Weighted cluster bounds for the depleted Kondo model on the honeycomb bilayer at n = 1

Spin-½ electrons move on an infinite two-dimensional lattice with sites A, B, C and D in each cell. Each site i of kind B or C also has a localized spin ½, labelled i′. Each cell's bonds, with the far end's cell offset in brackets, are of two types:
  α: A–B, C–D, B–A(1,0), D–C(1,0), B–A(0,1), D–C(0,1)
  β (between the layers): A–C, B–D
Each site has four bonds.

  H = −Σ_bonds t T_ij + Σ_sites J_K S_i·S_i′,

with T_ij = Σ_σ (c†_iσ c_jσ + h.c.) and S_i the spin at i. Here t = 1; J_K = 0 on A and D; J_K = 4 on B and C. There is n = 1 electron per site, and e is the ground-state energy per site. How well do clusters of 2 to 6 sites, and stars, bound e from below?

Bounds are rounded outwards (lower ones down, upper ones up), and levels are rounded down unless marked “about”. Unless stated otherwise, gaps and percentages come from the printed numbers.

Single bonds. Sharing each site's terms equally among its bonds writes H as a sum of two-site operators h.
  α, 6 per cell (1 = A, 2 = B): h = −T_12 + S_2·S_2′. With N = 0 to 4 electrons the lowest levels are 0, −0.375 − 0.125√73 ≥ −1.4431, −2.0610, −0.375 − 0.125√73 ≥ −1.4431 and 0.
  β, 2 per cell (1 = A, 2 = C): the same h as α.
The minima add, so e ≥ [6 × (−2.061) + 2 × (−2.061)]/4 = −4.1220.

Stars. Give each site its own terms and half of each of its bonds. Its neighbours then enter through a single orbital 2, with hopping ½√(Σt²).
  A and D: Σt² = 4 × 1², so h = −T_12, with lowest levels 0, −1, −2, −1 and 0 for N = 0 to 4.
  B and C: Σt² = 4 × 1², so h = −T_12 + 4 S_1·S_1′, with lowest levels 0, −1.5 − 0.5√13 ≥ −3.3028, −0.5 − 0.5√33 ≥ −3.3723, −1.5 − 0.5√13 ≥ −3.3028 and 0 for N = 0 to 4.
So e ≥ [2 × (−2.0000) + 2 × (−3.3723)]/4 ≥ −2.6862.

Upper bounds come from trial states. Uncorrelated sites, filled at random so as to minimize just the on-site terms, have energy −1.5. A Fermi sea among frozen local spins (a net spin of 0.24 per site) gives e ≤ −1.7835. Separate strips holding 3/4 of the bonds, in matrix-product states of bond dimension 120, give e ≤ −2.0232. A gap is the distance from a lower bound to −2.0232, relative to the energy −1.5 + 2.0232 = 0.5232 gained over the uncorrelated sites.

Anderson's clusters. Averaging a ground state over the lattice's symmetries keeps its energy and gives equivalent terms equal means. The equivalent sites are A ~ D and B ~ C. So if a cluster operator h has the same total coefficient, for each type of term, as one cell of H, then 4e = ⟨h⟩, which is at least the lowest level λ of h over all sectors of particle number and Sᶻ. Particle–hole symmetry makes a chemical potential unnecessary. A cluster's means refer to the lowest state of h, or to a mixture if there are several. The table gives the lower bound on e when each total is shared equally, and when the shares are optimized. Sites are named by position, so B10 is site B of cell (1,0).
row | sites | shape | bonds | largest sector | equal weights | optimized | gap | seconds
(a) | A00 B00 C00 | path | 1α 1β | 28 | −3.9016 | −3.5571 | 293% | <0.1
(b) | A00 B00 C00 D00 | 4-ring | 2α 2β | 104 | −3.1982 | −3.1982 | 225% | <0.1
(c) | A00 B00 D00 A01 | star | 2α 1β | 52 | −2.5925 | −2.5925 | 109% | <0.1
(d) | A00 B00 C00 D00 A01 | 4-ring, one dangling site | 3α 2β | 325 | −2.7527 | −2.5867 | 108% | 0.3
(e) | A00 B00 D00 A01 A10 | star | 3α 1β | 200 | −2.3074 | −2.3074 | 54% | <0.1
(f) | A00 B00 C00 D00 A01 C01 | two 4-rings | 4α 3β | 2136 | −2.7713 | −2.5852 | 107% | 1
(g) | A00 B00 C00 D00 A01 A10 | 4-ring, two dangling sites | 4α 2β | 1250 | −2.5089 | −2.3074 | 54% | 1
With equal weights (d), (f) and (g) each lose to some smaller cluster. At equal size, optimized (c) beats (b), (e) beats (d) and (g) beats (f) despite having fewer bonds.

Number the sites as listed, from 1. Row (a) has bonds α 12, β 13. Its optimized weights round to
  h = −6 T_12 − 2 T_13 + 7.07 S_2·S_2′ + 0.93 S_3·S_3′.
With 0, 1, 2, … electrons the lowest levels are about 0.00, −9.34, −13.35, −14.228, −13.35, −9.34, 0.00. The proved minimum gives e ≥ −14.2283/4 ≥ −3.5571.

Row (d) has bonds α 12 25 34, β 13 24. Its optimized weights round to
  h = −3 T_12 − 2.8 T_25 − 0.2 T_34 − 0.2 T_13 − 1.8 T_24 + 7.68 S_2·S_2′ + 0.32 S_3·S_3′.
The levels are about 0.00, −8.21, −9.94, −10.28, −10.346, −10.346, −10.346, −10.28, −9.94, −8.21, 0.00. The proved minimum gives e ≥ −10.3465/4 ≥ −2.5867.

Row (f) has bonds α 12 25 34 46, β 13 24 56. Its optimized weights round to
  h = −5.76(T_12 + T_25)/2 − 0.24(T_34 + T_46)/2 − 0.25(T_13 + T_56)/2 − 1.75 T_24 + 7.6 S_2·S_2′ + 0.4(S_3·S_3′ + S_6·S_6′)/2.
The levels are about 0.00, −8.12, −9.83, −10.05, −10.25, −10.301, −10.341, −10.301, −10.25, −10.05, −9.83, −8.12, 0.00. The proved minimum gives e ≥ −10.3406/4 ≥ −2.5852.

Row (g) has bonds α 12 25 26 34, β 13 24. In its certificate, h is the sum over rows of the coefficient times the average of the operators.
operators | equal share | mean at equal shares (uncertified) | optimized coefficient, rounded
T_ij on α bonds, total −6:
  T_12 | 1/4 | 0.87 | −2
  T_25, T_26 | 1/2 | 1.03 | −4
  T_34 | 1/4 | 1.11 | 0
T_ij on β bonds, total −2:
  T_13 | 1/2 | 0.61 | 0
  T_24 | 1/2 | 0.45 | −2
S_i·S_i′ on B and C, total 8:
  S_2·S_2′ | 1/2 | −0.25 | 8
  S_3·S_3′ | 1/2 | −0.48 | 0
The levels are about 0.00, −8.00, −9.229, −9.229, −9.229, −9.229, −9.229, −9.229, −9.229, −9.229, −9.229, −8.00, 0.00. The proved minimum gives e ≥ −9.2293/4 ≥ −2.3074. Equal weights let ⟨T_34⟩ exceed ⟨T_12⟩ by 0.24, and the optimum brings both to about 0.79. Site 3 ends up unused.

Reweighting (g) gains 0.2015, or 41% of its gap at equal weights. By the unrounded bounds of separate runs, reweighting only S_i·S_i′ gives 14% of that gain and only T_ij gives 3%.

The gap 0.2842 of (g) splits among the terms of H by the difference of their uncertified means:
term | coefficient per site | mean in the bound | in the best trial state | part of the gap
T_ij on α bonds | −1.5 | 0.7915 | 0.4493 | 0.513
T_ij on β bonds | −0.5 | 0.7915 | 0.6043 | 0.094
S_i·S_i′ on B and C | 2 | −0.3621 | −0.5236 | −0.323

Result: −2.3074 ≤ e ≤ −2.0232, a gap of 54%. The lower bound comes from row (g), as worked above. The best mean-field energy found, −1.7835, is too high by 0.2397 to 0.5239.